Landau levels with both Rashba and Dresselhaus coupling

An electron in the continuum plane has H = ½π² + 0.6(σ_xπ_y − σ_yπ_x) + 0.1(σ_xπ_x − σ_yπ_y) − 0.125σ_z, with π = p + 0.25(−y, x) for a field B = 0.5, Pauli matrices σ and ħ = m = e = 1. With n the Landau index, the parity (−1)ⁿσ_z is conserved. Enclose E, the second Landau level of parity −1.

Bounds, including intermediate ones, are rounded outwards (lower ones down, upper ones up). Relative gaps and percentages come from the printed numbers.

The state (n, σ_z) has energy ½(n + ½) − 0.125σ_z. The Rashba term joins (n, ↑) to (n + 1, ↓), with the squared element 2·0.5·0.6²(n + 1) = 0.36(n + 1). The Dresselhaus term joins (n, ↓) to (n + 1, ↑), with 0.01(n + 1). The sector is a chain with energies aᵢ and bonds bᵢ from i to i + 1:
i | n, spin | aᵢ | bᵢ²
0 | 0, ↓ | 0.375 | 0.01
1 | 1, ↑ | 0.625 | 0.72
2 | 2, ↓ | 1.375 | 0.03
3 | 3, ↑ | 1.625 | 1.44
4 | 4, ↓ | 2.375 | 0.05
5 | 5, ↑ | 2.625 | 2.16
6 | 6, ↓ | 3.375 | 0.07
7 | 7, ↑ | 3.625 | 2.88

Cutting the chain gives upper bounds. For lower bounds, Cauchy–Schwarz trades each bond b of the tail for shifts −w and −b²/w of its two sites. If the tail then stays above ε, there are at most as many levels below ε as negative pivots dᵢ = aᵢ − ε − bᵢ²/dᵢ₊₁.

Keep 3 sites, with w alternating between 0.065 and 0.76 from b₂ on. Site 3 becomes 1.625 − 0.76 − 0.03/0.065 ≥ 0.4034, and site 4 becomes 2.375 − 0.065 − 1.44/0.76 ≥ 0.4152. Every two sites these rise by 0.69 and 0.053. At ε = 0.3930:
  d₂ = 0.982 − 0.065 ≈ 0.917
  d₁ = 0.232 − 0.72/0.917 ≈ −0.55317
  d₀ = −0.018 + 0.01/0.55317 ≈ 0.000078
With one negative pivot, E ≥ 0.3930. The plain cut at ε = 0.3949 has
  d₂ = 0.9801
  d₁ = 0.2301 − 0.72/0.9801 ≈ −0.50452
  d₀ = −0.0199 + 0.01/0.50452 ≈ −0.000079
With two negative pivots, E ≤ 0.3949.

Keep 6 sites, with w alternating between 0.74 and 0.029 from b₅ on. Site 6 becomes 3.375 − 0.029 − 2.16/0.74 ≥ 0.427081, and site 7 becomes 3.625 − 0.74 − 0.07/0.029 ≥ 0.471206. Every two sites these rise by 0.027 and 0.31. At ε = 0.393181:
  d₅ = 2.231819 − 0.74 ≈ 1.49182
  d₄ = 1.981819 − 0.05/1.49182 ≈ 1.948303
  d₃ = 1.231819 − 1.44/1.948303 ≈ 0.492714
  d₂ = 0.981819 − 0.03/0.492714 ≈ 0.9209318
  d₁ = 0.231819 − 0.72/0.9209318 ≈ −0.5499979
  d₀ = −0.018181 + 0.01/0.5499979 ≈ 0.00000089
With one negative pivot, E ≥ 0.393181. The plain cut at ε = 0.393196 has
  d₅ = 2.231804
  d₄ = 1.981804 − 0.05/2.23 ≈ 1.9594
  d₃ = 1.231804 − 1.44/1.9594 ≈ 0.496885
  d₂ = 0.981804 − 0.03/0.496885 ≈ 0.921428
  d₁ = 0.231804 − 0.72/0.921428 ≈ −0.549592
  d₀ = −0.018196 + 0.01/0.549592 ≈ −0.00000068
With two negative pivots, E ≤ 0.393196.

In exact arithmetic, with gaps relative to the cyclotron energy 0.5:
sites | first w | lower | upper | relative gap | seconds
2 | 0.79 | 0.39 | 0.67 | 0.56 | 0.04
3 | 0.065 | 0.3930 | 0.3949 | 0.0038 | 0.03
4 | 0.74 | 0.39317 | 0.39416 | 0.0020 | 0.04
5 | 0.034 | 0.393181 | 0.393222 | 8.2e-5 | 0.03
6 | 0.74 | 0.393181 | 0.393196 | 3.0e-5 | 0.04
8 | 0.73 | 0.393182074 | 0.393182118 | 8.8e-8 | 0.04

The eigenstate's weights on sites 0 to 5 are about 0.9381, 0.0310, 0.0263, 0.0033, 0.0012 and 2.7e-5 (uncertified). They give ⟨σ_z⟩ ≈ −0.931. Second-order perturbation theory from site 1 gives 0.625 + 0.01/0.25 − 0.72/0.75 ≈ −0.295, which is below the best lower bound by 138% of 0.5.

The first three levels of each parity:
parity | level | lower | upper
+1 | 1 | −0.21339 | −0.21338
+1 | 2 | 0.37524 | 0.37525
+1 | 3 | 1.08540 | 1.08541
−1 | 1 | 0.04190 | 0.04191
−1 | 2 | 0.39318 | 0.39319
−1 | 3 | 0.72447 | 0.72448
The ground level has parity +1, and the first gap lies between 0.25528 and 0.25530, against 0.25 without spin–orbit coupling.